Weighted Anderson clusters for the spin-(1, ½, ½, ½) Heisenberg chain of corner-sharing pentagons

Each cell n ∈ ℤ has spins aₙ, bₙ, cₙ and dₙ of lengths 1, ½, ½ and ½ (ħ = 1), and

H = Σₙ [aₙ·bₙ + bₙ·dₙ + dₙ·aₙ₊₁ + 0.75 (aₙ·cₙ + cₙ·aₙ₊₁)].

Bound the ground-state energy per cell, e, by sharing each coupling among its copies in a finite cluster, equally and then optimally.

Gaps come from the printed, rounded bounds.

If the translates of K add up to H, then e is at least K's lowest level. All bounds are verified and rounded outwards. On the consecutive sites a₁, b₁, c₁, d₁, a₂ (written a₁…a₂), equal shares give

K = a₁·b₁ + b₁·d₁ + d₁·a₂ + (3/4) (a₁·c₁ + c₁·a₂).

The sectors of K begin at −3.0122 for total spin ½ (6 multiplets), −2.102 for 3/2 (7), −0.341 for 5/2 (4) and 2 for 7/2 (1). The lowest is a root of 64λ³ + 232λ² + 70λ − 145. So e ≥ −3.013.

On d₁…b₃, equal shares give

K = (1/2) (a₂·b₂ + a₃·b₃ + d₁·a₂ + d₂·a₃) + b₂·d₂ + (3/4) (a₂·c₂ + c₂·a₃).

The sectors of K begin at −2.8881 for total spin ½ (19 multiplets), −2.283 for 3/2 (24), −1.538 for 5/2 (16), −0.053 for 7/2 (6) and 2 for 9/2 (1). So e ≥ −2.889.

The lowest multiplet has ⟨a₂·b₂⟩ = −0.20 and ⟨a₃·b₃⟩ = −0.96; ⟨d₁·a₂⟩ = −0.96 and ⟨d₂·a₃⟩ = −0.20. To first order, moving part of a positive coupling to a copy with a higher mean raises the level. Optimizing and rounding gives

K = 0.62 a₂·b₂ + 0.38 a₃·b₃ + b₂·d₂ + 0.38 d₁·a₂ + 0.62 d₂·a₃ + 0.75 a₂·c₂ + 0.75 c₂·a₃.

The sectors of K begin at −2.7262 for total spin ½, −2.295 for 3/2, −1.663 for 5/2, −0.059 for 7/2 and 2 for 9/2. So e ≥ −2.727. This cluster's −2.726 in the table below uses the shares before rounding.

Matrix-product states of bond dimension χ give e ≤ −2.388 (χ = 2), −2.490 (χ = 4), −2.532 (χ = 8), −2.548 (χ = 16), −2.552 (χ = 32) and −2.553 (χ = 48). For 12 of the 25 clusters tried, picked by their results, the table has the lower bound with equal shares, that level's total spin, and the bound with optimized shares. A gap is the distance to −2.553 as a fraction of |e| ≈ 2.553.

cluster | spins | states | equal shares | total spin | gap | optimized | gap | time
a₁…a₂ | 5 | 72 | −3.013 | ½ | 18% | −3.013 | 18% | 0.01 s
a₁…b₂ | 6 | 144 | −2.933 | 0 | 15% | −2.927 | 15% | 0.01 s
b₁…d₂ | 7 | 192 | −3.069 | 0 | 20% | −3.069 | 20% | 0.01 s
a₁…c₂ | 7 | 288 | −2.774 | ½ | 8.7% | −2.771 | 8.5% | 0.03 s
c₁…a₃ | 7 | 288 | −2.774 | ½ | 8.7% | −2.771 | 8.5% | 0.02 s
d₁…b₃ | 7 | 288 | −2.889 | ½ | 13% | −2.726 | 6.8% | 0.02 s
c₁…b₃ | 8 | 576 | −2.917 | 0 | 14% | −2.699 | 5.7% | 0.04 s
c₁…c₃ | 9 | 1152 | −2.930 | ½ | 15% | −2.674 | 4.7% | 0.05 s
b₁…c₃ | 10 | 2304 | −2.845 | 0 | 11% | −2.673 | 4.7% | 0.2 s
a₁…b₃ | 10 | 3456 | −2.750 | ½ | 7.7% | −2.664 | 4.3% | 0.1 s
a₁…c₃ | 11 | 6912 | −2.719 | 0 | 6.5% | −2.637 | 3.3% | 0.3 s
c₁…b₄ | 12 | 13824 | −2.778 | ½ | 8.8% | −2.628 | 2.9% | 0.6 s

So −2.628 ≤ e ≤ −2.553. The lower bound comes from the row c₁…b₄, by a separate certificate that is not printed. Optimized, c₁…b₃ already beats the −2.719 of eleven spins with equal shares. The cluster b₁…d₂, which cuts a₁·b₁, a₁·c₁ on the left and d₂·a₃, c₂·a₃ on the right, leaves an optimized gap of 0.516, which is 3.0 times the 0.173 of d₁…b₃, which cuts b₁·d₁, c₁·a₂ on the left and b₃·d₃, a₃·c₃ on the right. On b₁…c₃ optimizing gains 0.172. With the rest kept equal, reweighting aₙ·bₙ, bₙ·dₙ and dₙ·aₙ₊₁ alone recovers 55% of the unrounded gain; aₙ·cₙ and cₙ·aₙ₊₁ alone, 34% (separate gains need not add up).

On c₁…b₄, the rounded shares below, listed from left to right, prove e ≥ −2.629. This cluster's −2.628 in the table above uses the shares before rounding. At the optimum, some state of the lowest level gives all copies of a term one mean. The means are uncertified.

term | copies' means at equal shares | new shares | common mean at the optimum | trial state
aₙ·bₙ | −0.38, −0.85, −0.97 | 0.43, 0.49, 0.08 | −0.764 | −0.781
bₙ·dₙ | −0.60, −0.20 | 0.57, 0.43 | −0.261 | −0.218
dₙ·aₙ₊₁ | −0.85, −0.40, −0.93 | 0.2, 0.57, 0.23 | −0.753 | −0.781
aₙ·cₙ | −0.78, −0.91 | 0.36, 0.39 | −0.572 | −0.516
cₙ·aₙ₊₁ | −0.74, −0.28, −0.13 | 0.11, 0.47, 0.17 | −0.561 | −0.516

Periodic rings have the uncertified energies per cell −2.6465 for 2 cells (below [−2.628, −2.553]) and −2.5490 for 3 (above).

With coupling J on aₙ·cₙ and cₙ·aₙ₊₁, the cluster d₁…b₃ has these rounded best shares. The upper bounds use χ ≤ 16.

J | equal-share bound | shares of aₙ·bₙ | dₙ·aₙ₊₁ | e ≥ | e ≤
0.375 | −2.381 | 0.6, 0.4 | 0.4, 0.6 | −2.324 | −2.218
1.125 | −3.414 | 0.65, 0.35 | 0.35, 0.65 | −3.216 | −2.962
1.5 | −3.950 | 0.65, 0.35 | 0.35, 0.65 | −3.730 | −3.429
2.25 | −5.036 | 0.7, 0.3 | 0.3, 0.7 | −4.794 | −4.410